14 free fermions in a floor plan of eight rectangles

· · A B
C D E F
G H · ·

The lettered columns are 1, 2, 1 and 1 wide, and the rows, from the top, 2, 2 and 3 high. Spinless fermions fill the lowest 14 levels λₙ of the continuum −∇² in their union, which has hard walls. Bound each level and the total energy. How sharp is Yang's inequality?

Bounds are rounded outwards (lower ones down, upper ones up). Gaps and percentages come from the printed bounds.

With area 23, the Li–Yau bound on the sum is 2π×14²/23 ≥ 53.54. Cutting the region into rectangles, and freeing each side that isn't entirely wall, lowers every level. A rectangle's levels are π² times the sum of (half-waves/length)² along x and y:

piece | size | hard on | levels/π²
ABEF | 2×4 | right, bottom, top | (1/4)² + (1/4)² = 1/8; (1/4)² + (1/2)² = 5/16; (1/4)² + (3/4)² = 5/8; (3/4)² + (1/4)² = 5/8; (3/4)² + (1/2)² = 13/16; too high: (1/4)² + 1 = 17/16
CD | 3×2 | left, top | (1/6)² + (1/4)² = 13/144; (1/2)² + (1/4)² = 5/16; (1/6)² + (3/4)² = 85/144; (5/6)² + (1/4)² = 109/144; (1/2)² + (3/4)² = 13/16; too high: (5/6)² + (3/4)² = 181/144
GH | 3×3 | left, right, bottom | (1/3)² + (1/6)² = 5/36; (1/3)² + (1/2)² = 13/36; (2/3)² + (1/6)² = 17/36; (2/3)² + (1/2)² = 25/36; (1/3)² + (5/6)² = 29/36; too high: 1 + (1/6)² = 37/36

Hard partitions raise every level:

piece | size | levels/π²
ABEF | 2×4 | (1/2)² + (1/4)² = 5/16; (1/2)² + (1/2)² = 1/2; (1/2)² + (3/4)² = 13/16; 1 + (1/4)² = 17/16; too high: (1/2)² + 1 = 5/4
CDGH | 3×5 | (1/3)² + (1/5)² = 34/225; (1/3)² + (2/5)² = 61/225; (1/3)² + (3/5)² = 106/225; (2/3)² + (1/5)² = 109/225; (2/3)² + (2/5)² = 136/225; (1/3)² + (4/5)² = 169/225; (2/3)² + (3/5)² = 181/225; 1 + (1/5)² = 26/25; (2/3)² + (4/5)² = 244/225; (1/3)² + 1 = 10/9; too high: 1 + (2/5)² = 29/25

Crouzeix–Raviart levels μₙ on triangles of diameter at most h give 1/λₙ ≤ 1/μₙ + (0.1893h)² (Liu). This proves λ₁₆ ≥ 11.5, which lets the Lehmann–Goerisch method turn 15 piecewise polynomial Ritz functions into lower bounds. Level by level, there are four lower bounds and two upper ones:

n | ≥ cut | ≥ enclosing 5×7 box | ≥ Liu | ≥ Lehmann | ≤ Ritz | ≤ partitioned
1 | 0.89 | 0.59 | 1.38 | 1.3914 | 1.3915 | 1.50
2 | 1.23 | 1.20 | 2.25 | 2.2733 | 2.2734 | 2.68
3 | 1.37 | 1.78 | 2.77 | 2.7941 | 2.7942 | 3.09
4 | 3.08 | 2.20 | 3.94 | 3.9811 | 3.9812 | 4.65
5 | 3.08 | 2.38 | 4.60 | 4.6459 | 4.6460 | 4.79
6 | 3.56 | 3.39 | 4.77 | 4.8214 | 4.8215 | 4.94
7 | 4.66 | 3.61 | 5.54 | 5.6111 | 5.6113 | 5.97
8 | 5.82 | 3.75 | 6.99 | 7.0954 | 7.0956 | 7.42
9 | 6.16 | 4.35 | 7.25 | 7.3642 | 7.3644 | 7.94
10 | 6.16 | 4.80 | 7.63 | 7.7496 | 7.7499 | 8.02
11 | 6.85 | 5.36 | 8.34 | 8.4894 | 8.4897 | 10.27
12 | 7.47 | 5.43 | 9.52 | 9.7397 | 9.7405 | 10.49
13 | 7.95 | 6.51 | 10.30 | 10.5150 | 10.5173 | 10.71
14 | 8.01 | 6.61 | 10.59 | 10.8123 | 10.8157 | 10.97

Below, bracketing sums the cut and partitioned columns, and the finer Liu row and the last row sum theirs. The other rows are separate runs. Rows with a polynomial degree use Lehmann–Goerisch and Ritz, on meshes that are plain or graded towards the re-entrant corners. Liu's totals are compared with the last upper bound.

method | size | total ≥ | total ≤ | gap/upper | time
bracketing | 3 and 2 pieces | 66.2 | 93.5 | 29% | –
Liu, h = 0.79 | 338 edges | 70.40 | – | 19% | 50 ms
Liu, h = 0.20 | 5672 edges | 85.87 | – | 1.6% | 0.8 s
degree 2 | 99 functions | no bound, as Ritz value 15 is 12.49 | 92.01 | – | 8 ms
degree 3 | 238 functions | 81.9 | 87.8 | 6.7% | 30 ms
degree 3, graded | 442 functions | 82.9 | 87.6 | 5.4% | 40 ms
degree 5, graded | 1856 functions | 87.2839 | 87.2922 | 0.0095% | 0.1 s

In the plane, Yang's second inequality limits each level to three times the mean of those before it. For n = 2 to 14, the Ritz values make that at most 4.18, 5.50, 6.46, 7.84, 9.06, 9.96, 11.0, 12.3, 13.4, 14.4, 15.4, 16.5, 17.7. It comes closest at n = 8, where Lehmann's bound is 65% of the limit.